Lower bounds from smaller clusters, for a negative biexciton with hole mass 2 and electron masses 3, 3 and 1 in a plane

Five point charges move in a continuous plane, with H = Σ pᵢ²/2mᵢ + Σᵢ<ⱼ qᵢqⱼ/rᵢⱼ and ħ = 1. Particles 1 to 5 have charges −1, −1, +1, +1, −1 and masses 3, 3, 2, 2, 1. E is the bottom of the spectrum, at zero total momentum, with identical particles symmetric in space. Labels such as 13 name groups of particles. Bound E by splitting H.

Bounds are rounded outwards (lower ones down, upper ones up). Gaps, and percentages of them, come from the printed numbers.

If H is split into pieces, E is at least the sum of their ground energies. An attraction −g/r with kinetic energy νk²/2, where the momentum k is conjugate to the separation, has the ground energy −2g²/ν. An isolated pair has ν = 1/mᵢ + 1/mⱼ:
attracting pairs | g | ν | energy alone
13, 14, 23, 24 | 1 | 5/6 | −2.4
35, 45 | 1 | 1.5 | −4/3

Drop the repulsions (12, 15, 25, 34) and divide each particle's kinetic energy equally among its attractions. Rounded down, the pairs get ν₁₃ = ν₁₄ = ν₂₃ = ν₂₄ = 1/3; ν₃₅ = ν₄₅ = 2/3, so E ≥ −2[4 × 1/(1/3) + 2 × 1/(2/3)] = −30.000. Better, particle 1 gives 0.5 to 13 and 0.5 to 14; 2 gives 0.5 to 23 and 0.5 to 24; 3 gives 0.5 to 13 and 0.5 to 23; 4 gives 0.5 to 14 and 0.5 to 24; 5 gives 0.5 to 35 and 0.5 to 45. Then ν₁₃ = ν₁₄ = ν₂₃ = ν₂₄ = 5/12; ν₃₅ = ν₄₅ = 0.5, and E ≥ −2[4 × 1/(5/12) + 2 × 1/0.5] = −27.200.

At zero total momentum p₁ can be eliminated, and any combination Σcₙpₙ with cⱼ − cᵢ = 1 (and c₁ = 0) is conjugate to the separation of i and j. A semidefinite program picks
k₁₃ = 0.541p₂ + p₃ + 0.387p₄ + 0.541p₅, ν₁₃ = 0.569
k₁₄ = 0.541p₂ + 0.387p₃ + p₄ + 0.541p₅, ν₁₄ = 0.569
k₂₃ = −0.541p₂ + 0.459p₃ − 0.154p₄, ν₂₃ = 0.569
k₂₄ = −0.541p₂ − 0.154p₃ + 0.459p₄, ν₂₄ = 0.569
k₃₅ = −0.22p₃ + 0.074p₄ + 0.78p₅, ν₃₅ = 0.821
k₄₅ = 0.074p₃ − 0.22p₄ + 0.78p₅, ν₄₅ = 0.821
To three decimals, Σνk² is 0.666p₂² + 0.832p₃² + 0.832p₄² + 1.332p₅² + 0.666p₂·p₃ + 0.666p₂·p₄ + 0.666p₂·p₅ + 0.666p₃·p₄ + 0.667p₃·p₅ + 0.667p₄·p₅, and twice the kinetic energy is 0.667p₂² + 0.833p₃² + 0.833p₄² + 1.333p₅² + 0.667p₂·p₃ + 0.667p₂·p₄ + 0.667p₂·p₅ + 0.667p₃·p₄ + 0.667p₃·p₅ + 0.667p₄·p₅. Unrounded, the latter minus the former is positive semidefinite. So E ≥ −2[4 × 1/0.569 + 2 × 1/0.821] ≥ −18.932.

A triple can also keep part of a repulsion. Each takes a positive part of the kinetic form, which fixes its three ν (rounded here, with their shares of the isolated values; the rest of each is spent in triples that lack that pair). Its energy is at least inf (hφ)/φ for its Hamiltonian h and any φ > 0 (Barta). Here log φ is a polynomial of 255 terms in compactified distances, and Bernstein expansions verify the infimum. With optimized shares:
134 (and likewise 234): potential −0.34/r₁₃ − 0.34/r₁₄ + 0.485/r₃₄, with ν₁₃ = 0.2487 (30%), ν₁₄ = 0.2487 (30%), ν₃₄ = 0.0169 (1.7%). Its pair 13 alone would have −0.9296, and the triple is above −0.9371.
123 (and likewise 124): potential −0.35/r₁₃ − 0.35/r₂₃ + 0.5/r₁₂, with ν₁₃ = 0.2576 (31%), ν₂₃ = 0.2576 (31%), ν₁₂ = 0.0168 (2.5%). Its pair 13 alone would have −0.9511, and the triple is above −0.9594.
135 (and likewise 145, 235, 245): potential −0.31/r₁₃ − 0.48/r₃₅ + 0.5/r₁₅, with ν₁₃ = 0.2243 (27%), ν₃₅ = 0.5090 (34%), ν₁₅ = 0.1537 (12%). Its pair 35 alone would have −0.9053, and the triple is above −0.9200.
345: potential −0.04/r₃₅ − 0.04/r₄₅ + 0.03/r₃₄, with ν₃₅ = 0.06897 (4.6%), ν₄₅ = 0.06897 (4.6%), ν₃₄ = 0.00074 (0.074%). Its pair 35 alone would have −0.0464, and the triple is above −0.0746.
So E ≥ −2 × 0.9371 − 2 × 0.9594 − 4 × 0.9200 − 0.0746 ≥ −7.548.

From above, 300 correlated Gaussians give E ≤ −5.325, in ball arithmetic. Relative to that energy:
pieces | E ≥ | gap | seconds
pairs, equal shares | −30.000 | 463% | –
pairs, tuned shares | −27.200 | 411% | –
pairs, mixed momenta | −18.932 | 256% | 0.02
triples | −7.548 | 42% | 130
Thus −7.548 ≤ E ≤ −5.325, from the row for triples. Triples close 84% of the gap that pairs leave.

The rest is uncertified. The triples' own trial energies add up to −7.457, so up to about 4.1% of their gap comes from bounding them, and the rest from the splitting. With the repulsions dropped, the best triples would give about −18.0. In the Gaussian state the repulsion is 2.02 (12), 1.63 (15, 25) and 2.03 (34), or 42% of the pairs' gap of 13.607. Each triple's mean in that state exceeds its bound. The last column is the loss, relative to |E|, of the best splitting without that triple and its copies.
triple | mean | excess, over all copies | loss without it
134 (×2) | −0.6572 | 0.5598 | 31%
123 (×2) | −0.6960 | 0.5268 | 39%
135 (×4) | −0.6536 | 1.0656 | 54%
345 | −0.0043 | 0.0703 | under 0.5%

The relaxations' optimal ⟨1/r⟩, beside the Gaussian state's:
pairs | coupling | pairs' optimum | triples' optimum | Gaussians
12 | +1 | dropped | 1.2 | 2.02
13, 14, 23, 24 | −1 | 7.03 | 3.6 | 3.57
15, 25 | +1 | dropped | 0.83 | 0.816
34 | +1 | dropped | 1.2 | 2.03
35, 45 | −1 | 4.87 | 2.3 | 1.02